Ising chain of seven spins with a uniform cavity mode

With Pauli matrices X, Y, Z, and no cut-off on the quanta, whose energy is the unit,
H = h + a†a + gV(a + a†), g = 0.2,
h = X₁ + X₂ + X₃ + X₄ + X₅ + X₆ + X₇ + 0.25(Z₁Z₂ + Z₂Z₃ + Z₃Z₄ + Z₄Z₅ + Z₅Z₆ + Z₆Z₇),
V = Z₁ + Z₂ + Z₃ + Z₄ + Z₅ + Z₆ + Z₇.
Enclose the lowest energy E.

Bounds are rounded outwards (lower ones down, upper ones up). Gaps come from the printed numbers.

h has the lowest level −7.094. With |A|² = A†A, dropping |a + gV|² leaves h − 0.04V² ≥ −7.346, where
V² = 7 + 2(Z₁Z₂ + Z₁Z₃ + Z₁Z₄ + Z₁Z₅ + Z₁Z₆ + Z₁Z₇ + Z₂Z₃ + Z₂Z₄ + Z₂Z₅ + Z₂Z₆ + Z₂Z₇ + Z₃Z₄ + Z₃Z₅ + Z₃Z₆ + Z₃Z₇ + Z₄Z₅ + Z₄Z₆ + Z₄Z₇ + Z₅Z₆ + Z₅Z₇ + Z₆Z₇).
The bound ignores the commutators
C = [h, V] = −2i(Y₁ + Y₂ + Y₃ + Y₄ + Y₅ + Y₆ + Y₇),
D = [V, C] = −4(X₁ + X₂ + X₃ + X₄ + X₅ + X₆ + X₇),
C†C = 28 + 8(Y₁Y₂ + Y₁Y₃ + Y₁Y₄ + Y₁Y₅ + Y₁Y₆ + Y₁Y₇ + Y₂Y₃ + Y₂Y₄ + Y₂Y₅ + Y₂Y₆ + Y₂Y₇ + Y₃Y₄ + Y₃Y₅ + Y₃Y₆ + Y₃Y₇ + Y₄Y₅ + Y₄Y₆ + Y₄Y₇ + Y₅Y₆ + Y₅Y₇ + Y₆Y₇).

Eigenstates have ⟨[H, Va]⟩ = ⟨(C − V)a − gV²⟩ = 0. Adding cg times this and its adjoint turns the square into |a + g(1 − c)V − gcC|², and leaves h − g²[(1 + c²)V² − c(1 − c)D + c²C†C]. Its lowest level, a lower bound on E for any c, is at least −7.260 at c = 0.1, −7.236 at 0.15, −7.225 at 0.2, −7.226 at 0.25 and −7.240 at 0.3 (near the best of eleven values tried, 50 ms in all). For c = 0.2 the operator is
h − 0.0416V² + 0.0064D − 0.0016C†C = −0.336 + 0.9744(X₁ + X₂ + X₃ + X₄ + X₅ + X₆ + X₇) − 0.0128(Y₁Y₂ + Y₁Y₃ + Y₁Y₄ + Y₁Y₅ + Y₁Y₆ + Y₁Y₇ + Y₂Y₃ + Y₂Y₄ + Y₂Y₅ + Y₂Y₆ + Y₂Y₇ + Y₃Y₄ + Y₃Y₅ + Y₃Y₆ + Y₃Y₇ + Y₄Y₅ + Y₄Y₆ + Y₄Y₇ + Y₅Y₆ + Y₅Y₇ + Y₆Y₇) + 0.1668(Z₁Z₂ + Z₂Z₃ + Z₃Z₄ + Z₄Z₅ + Z₅Z₆ + Z₆Z₇) − 0.0832(Z₁Z₃ + Z₁Z₄ + Z₁Z₅ + Z₁Z₆ + Z₁Z₇ + Z₂Z₄ + Z₂Z₅ + Z₂Z₆ + Z₂Z₇ + Z₃Z₅ + Z₃Z₆ + Z₃Z₇ + Z₄Z₆ + Z₄Z₇ + Z₅Z₇).

The adiabatic bound works with the coordinate q = (a + a†)/2 instead. The zero-point energy of an oscillator of frequency κ gives a†a ≥ (1 − κ²)q² − (1 − κ)/2, and what is left can be minimized at each q. The lowest level of h + 0.4qV is concave in q, so it lies above its chords, and its slope is at most 2.8 in size. At q = 0, ±0.2, …, ±1.6 it is at least −7.094, −7.11, −7.155, −7.23, −7.334, −7.468, −7.629, −7.818, −8.034. With κ = 0.65 the worst piece is −7.094 − 0.08q + 0.5775q² − 0.175, at q ≈ 0.069, so E ≥ −7.272. A finer and wider grid gives −7.215 at κ = 0.8, and a coherent state at q = 0 gives E ≤ −7.093.

Ritz gives −7.1610 with 1 quantum, −7.1684 with 2 and −7.169570 with 4. From below, E ≥ x if every 128×128 pivot Fₙ = h + n − x − (n + 1)g²VFₙ₊₁⁻¹V is positive, where a completed square shows Fₙ ≥ n/2 for large n. With that and Ritz at 19 quanta, E is in [−7.1695838, −7.1695837] (0.2 s). Relative to the shift from h's level (≈ 0.0756) the gaps are 233% (square), 73% (commutator) and 60% (adiabatic).

uncertified means | h | V² | D | C†C
lowest level at c = 0 | −7.07 | 7.02 | 27.74 | 27.52
at c = 0.2 | −7.07 | 6.80 | 27.73 | 28.37
Ritz state, with ⟨a†a⟩ ≈ 0.033 | −7.03 | 6.35 | 27.47 | 32.98

As g varies, with the lower bounds on the left:
g | square | commutator (c) | adiabatic (κ) | E | coherent state
0.05 | −7.109 | −7.102 (0.2) | −7.102 (0.985) | [−7.099, −7.098] | −7.093
0.1 | −7.153 | −7.124 (0.2) | −7.120 (0.95) | [−7.112, −7.111] | −7.093
0.15 | −7.230 | −7.163 (0.2) | −7.155 (0.88) | [−7.135, −7.134] | −7.093
0.2 | −7.346 | −7.225 (0.2) | −7.215 (0.8) | [−7.170, −7.169] | −7.093
0.3 | −7.770 | −7.469 (0.25) | −7.397 (0.4) | [−7.313, −7.312] | −7.093
0.4 | −8.935 | −8.653 (0.15) | −8.772 (0.05) | [−8.374, −8.373] | −8.281